An acceptor in a cubic valence band without spin–orbit coupling

The Luttinger parameters are γ₁ = 1, γ₂ = 0.3 and γ₃ = 0.2. With spin-1 matrices J, in effective atomic units, H = 1.1p² − 0.9Σ_a p_a²J_a² − 0.6Σ_(a<b) p_ap_b(J_aJ_b + J_bJ_a) − 1/r. Enclose E, the lowest level with F_z = L_z + J_z ≡ 1 mod 4 and even parity, in the 3D continuum.

Bounds, including intermediate ones, are rounded outwards (lower ones down, upper ones up), and each ε up to which W ≥ 0 is proved is rounded down; even an exact value may get a small safety margin. Gaps and percentages come from the printed numbers.

The bands' inverse masses are 0.4 and 2.2 along [001], and 0.6 and 1.8 along [111]. The kinetic energy is ½p·Gp for a 9×9 matrix G, whose symmetric choice has eigenvalues −0.2 (×3), 1 (×3), 1.6 (×2) and 3.4. The momenta commute, so 0.6iε_abc J_c can be added to G_ab for free, which makes them 0.4 (×6), 1 (×2) and 4.6.

The kinetic energy is at least 0.1995p², and the sector's lowest Coulomb level has n = 1, so E ≥ −1/(2·0.399·1²) ≥ −1.2532. From above, the trial function e^(−λr) with nℓ, m, spin = 1s, 0, 1 has ⟨H⟩ = 0.5λ² − λ, and λ = 1 gives E ≤ −0.5.

To prove E ≥ ε, show that H − ε has no negative eigenvalue. For a share t of the kinetic energy, write H − ε = [t(p² + λ²)/2 − 1/r] + W. The bracket is diagonal in the Sturmians, which are Coulomb functions with the common exponent λ and ⟨1/r⟩ = 1. Its entries are tλn − 1, with n = radial nodes + ℓ + 1, so only the first few are negative. W is a sum of squares ‖Xψ‖². Projecting each Xψ on a few Sturmians can only lower it, and leaves a finite matrix (Bazley–Fox).

Take t = 0.39, λ = 2.1 and ε = −0.86, so that W = ½p·(G − 0.39)p + 0.00005. Drop the last term, which is positive. Let c₁ to c₇ be ψ's coefficients on (nℓ, m, spin) = (1s, 0, 1), (2s, 0, 1), (3s, 0, 1), (3d, 2, −1), (3d, 1, 0), (3d, 0, 1), (3d, −2, −1). The bracket is nonnegative on all others, and on these it gives
  −0.181c₁² + 0.638c₂² + 1.457c₃² + 1.457c₄² + 1.457c₅² + 1.457c₆² + 1.457c₇².
Projected on n ≤ 2, the term in p·(G − t)p adds
  0.4804(c₁ − (√3/3)c₃ + (100/61)c₄ − (40√2/61)c₅ + (20√6/61)c₆ + (20/61)c₇)²
  + 0.2945(c₄ − 0.5455c₅ + 0.03579c₆ − 0.8767c₇)²
  + 0.4547(c₅ − 4.675e-4 c₆ + 0.01145c₇)²
  + 0.01529(c₆ + 0.7426c₇)²
  + 0.03902(c₇)².
The sum has the diagonal 0.299, 0.638, 1.62, 3.04, 2.41, 1.78, 1.78. Eliminating c₇ down to c₁ gives the pivots 1.78, 1.77, 2.34, 2.56, 1.53, 0.638, 0.027. With no negative pivots, E ≥ −0.86.

Now every square is projected on n ≤ N + 1 and ℓ ≤ max ℓ + 1. The upper bound is Rayleigh–Ritz's on n ≤ N, with its own λ, and both are checked in interval arithmetic.
N | max ℓ | functions | λ | t | lower | upper | gap/binding | seconds, given λ
1 | 0 | 1 | 2 | 0.398 | −0.820 | −0.50 | 0.44 | 0.2
2 | 1 | 2 | 2 | 0.39 | −0.807 | −0.50 | 0.42 | 0.1
3 | 2 | 7 | 2 | 0.37 | −0.754 | −0.703 | 0.070 | 0.1
5 | 4 | 24 | 2 | 0.36 | −0.7377 | −0.7226 | 0.021 | 0.1
7 | 5 | 48 | 2 | 0.36 | −0.7325 | −0.7256 | 0.0095 | 0.1
10 | 6 | 124 | 2 | 0.36 | −0.7298 | −0.72764 | 0.0030 | 0.2
14 | 7 | 212 | 2 | 0.36 | −0.72877 | −0.72790 | 0.0012 | 0.4
20 | 8 | 500 | 2 | 0.36 | −0.72832 | −0.72803 | 4.0e-4 | 1
24 | 9 | 640 | 2 | 0.36 | −0.72822 | −0.72804 | 2.5e-4 | 3
The binding energy obeys 0.72804 ≤ −E ≤ 0.72822, and relative gaps use its lower end. The earlier lower bounds fall short of the best upper one by 72% (G's least eigenvalue) and 18% (the worked projection).

Keeping only the lowest angular momenta, at N = 14 and the same λ, with t searched afresh:
max ℓ | its weight in ψ at N = 24 (uncertified) | lower | upper
0 | 0.8794 | −0.779 | −0.49
2 | 0.1165 | −0.7325 | −0.717
4 | 0.0036 | −0.72904 | −0.7265

At N = 14 and λ = 2, a small t leaves more Sturmians with tλn < 1, and a large t makes W ≥ 0 fail sooner:
t | 1/(tλ) | W ≥ 0 is proved up to ε = | lower
0.04 | 12.5 | −0.0800 | none found
0.09 | 5.56 | −0.1800 | −0.7347
0.2 | 2.50 | −0.4000 | −0.7300
0.36 | 1.39 | −0.7200 | −0.72877
0.37 | 1.35 | −0.7400 | −0.7401

The best Ritz function's moments (uncertified), with the first trial's in brackets, are ⟨1/r⟩ ≈ 1.46 (1.00), ⟨r⟩ ≈ 1.09 (1.50), ⟨p²⟩ ≈ 2.66 (1.00), ⟨J_z⟩ ≈ 0.822 (1.00) and ⟨J_z²⟩ ≈ 0.981 (1.00).

Other levels, bounded the same way:
sector | level | lower | upper | level − E ≥ | ≤
F_z ≡ 0 mod 4, even | 1 | −0.72836 | −0.72803 | −0.00032 | 0.00019
F_z ≡ 1 mod 4, odd | 1 | −0.25075 | −0.25074 | 0.47729 | 0.47748
F_z ≡ 0 mod 4, odd | 1 | −0.25076 | −0.25072 | 0.47728 | 0.47750

Varying a factor on γ₂ and γ₃:
factor | binding at least | at most
0.3 | 0.51774 | 0.51785
0.6 | 0.57092 | 0.57109
0.9 | 0.67471 | 0.67490
1 | 0.72804 | 0.72822